A donor in a parabolic wire and a transverse magnetic field

The confinement has ω_x = 0.25 and ω_z = 0.25, and B = 0.25 lies along z. In effective atomic units and without spin, H = ½(p + A)² + 0.03125x² + 0.03125z² − 1/r, with A = (0, 0.25x, 0). Enclose E, the lowest level with odd parity under (x, y) → (−x, −y) and odd parity under z → −z, in the 3D continuum.

Bounds, including intermediate ones, are rounded outwards (lower ones down, upper ones up). Gaps and percentages come from the printed numbers.

Expanded, H = H₀ − 1/r with H₀ = ½p² + 0.0625x² + 0.03125z² + 0.25x p_y. Its normal modes have Ω⁴ − 0.125Ω² = 0, or Ω = 0 and 0.3536; Ω = 0.25 along z, with one quantum of 0.25 for the odd parity. So its spectrum in the sector starts at E₀ ≈ 0.5518.

By the diamagnetic inequality in the half-space z > 0, 0.27(p + A)² − 1/r ≥ −0.125/0.54. The rest of H is at least 0.3567, so E ≥ 0.1252. Giving 0.195p² to the attraction puts its level n = 3 at −(1/18)/0.39. Then H₀ − 0.195p² has Ω⁴ − 0.07625Ω² = 0, or Ω = 0 and 0.27613; Ω = 0.19526 along z, with one quantum of 0.19526 for the odd parity, so it's at least 0.4309. Together, E ≥ 0.2884. From above, the trial function r² e^(−λr) with nℓ, m = 3d, −1 has ⟨H⟩ = 0.5λ² − (1/3)λ − 0.125 + 0.4375/λ², and λ = 1.1 gives E ≤ 0.4750.

To prove E ≥ ε, show that H − ε has no negative eigenvalue. For a share t of the kinetic energy, write H − ε = [t(p² + λ²)/2 − 1/r] + W. The bracket is diagonal in the Sturmians, which are Coulomb functions with the common exponent λ and ⟨1/r⟩ = 1. Its entries are tλn − 1, with n = radial nodes + ℓ + 1, so only the first few are negative. If W ≥ 0, then W ≥ WP(PWP)⁻¹PW for any projector P (Aronszajn), and with P on a few Sturmians that leaves a finite matrix.

Now P takes all Sturmians with n ≤ N. The upper bound is Rayleigh–Ritz's in the same shells, with its own λ, and both are checked in interval arithmetic.
N | functions | λ | t | lower | upper | gap/binding | seconds, given λ
3 | 2 | 1.1 | 0.274 | 0.303 | 0.428 | 0.57 | 0.02
4 | 4 | 0.9 | 0.335 | 0.313 | 0.394 | 0.37 | 0.02
5 | 10 | 1.2 | 0.23 | 0.317 | 0.356 | 0.18 | 0.01
7 | 28 | 1.2 | 0.22 | 0.3250 | 0.3387 | 0.063 | 0.02
9 | 60 | 1.5 | 0.156 | 0.3306 | 0.3353 | 0.022 | 0.04
12 | 140 | 1.5 | 0.154 | 0.33297 | 0.33413 | 0.0053 | 0.1
16 | 336 | 1.5 | 0.15 | 0.333767 | 0.333873 | 4.9e-4 | 0.3
18 | 480 | 1.5 | 0.15 | 0.333823 | 0.333860 | 1.7e-4 | 0.6
With E₀ ≈ 0.5517767, the binding energy obeys 0.217916 ≤ E₀ − E ≤ 0.217954, and relative gaps use its lower end. The earlier lower bounds fall short of the best upper one by 95.8% (diamagnetic inequality) and 21% (shared kinetic energy). For a host like GaN (mass 0.22, permittivity 9.5) the energy unit is 66.3 meV, so this level lies about 14.4 meV below E₀ at 31.5 T.

Keeping only the lowest angular momenta, at N = 12 and the same λ, with t searched afresh:
max ℓ | its weight in ψ at N = 18 (uncertified) | lower | upper
2 | 0.9016 | 0.302 | 0.379
4 | 0.0819 | 0.321 | 0.346
6 | 0.0135 | 0.3288 | 0.3370
8 | 0.0025 | 0.3319 | 0.33472

The best Ritz function's moments (uncertified), with the first trial's in brackets, are ⟨1/r⟩ ≈ 0.288 (0.367), ⟨x²⟩ ≈ 2.03 (3.31), ⟨y²⟩ ≈ 9.57 (3.31), ⟨z²⟩ ≈ 5.23 (4.96) and ⟨L_z⟩ ≈ −0.312 (−1.00).

Other levels, bounded the same way:
sector | level | lower | upper | level − E ≥ | ≤
even m, even in z | 1 | −0.43503 | −0.43501 | −0.76889 | −0.76883
even m, odd in z | 1 | 0.17769 | 0.17770 | −0.15617 | −0.15612
odd m, even in z | 1 | 0.00857 | 0.00859 | −0.32529 | −0.32523

Varying B:
B | E₀ | binding at least | at most
0.0875 | 0.5074 | 0.17959 | 0.17969
0.175 | 0.5276 | 0.19882 | 0.19891
0.25 | 0.5518 | 0.21791 | 0.21796
0.35 | 0.5901 | 0.24262 | 0.24280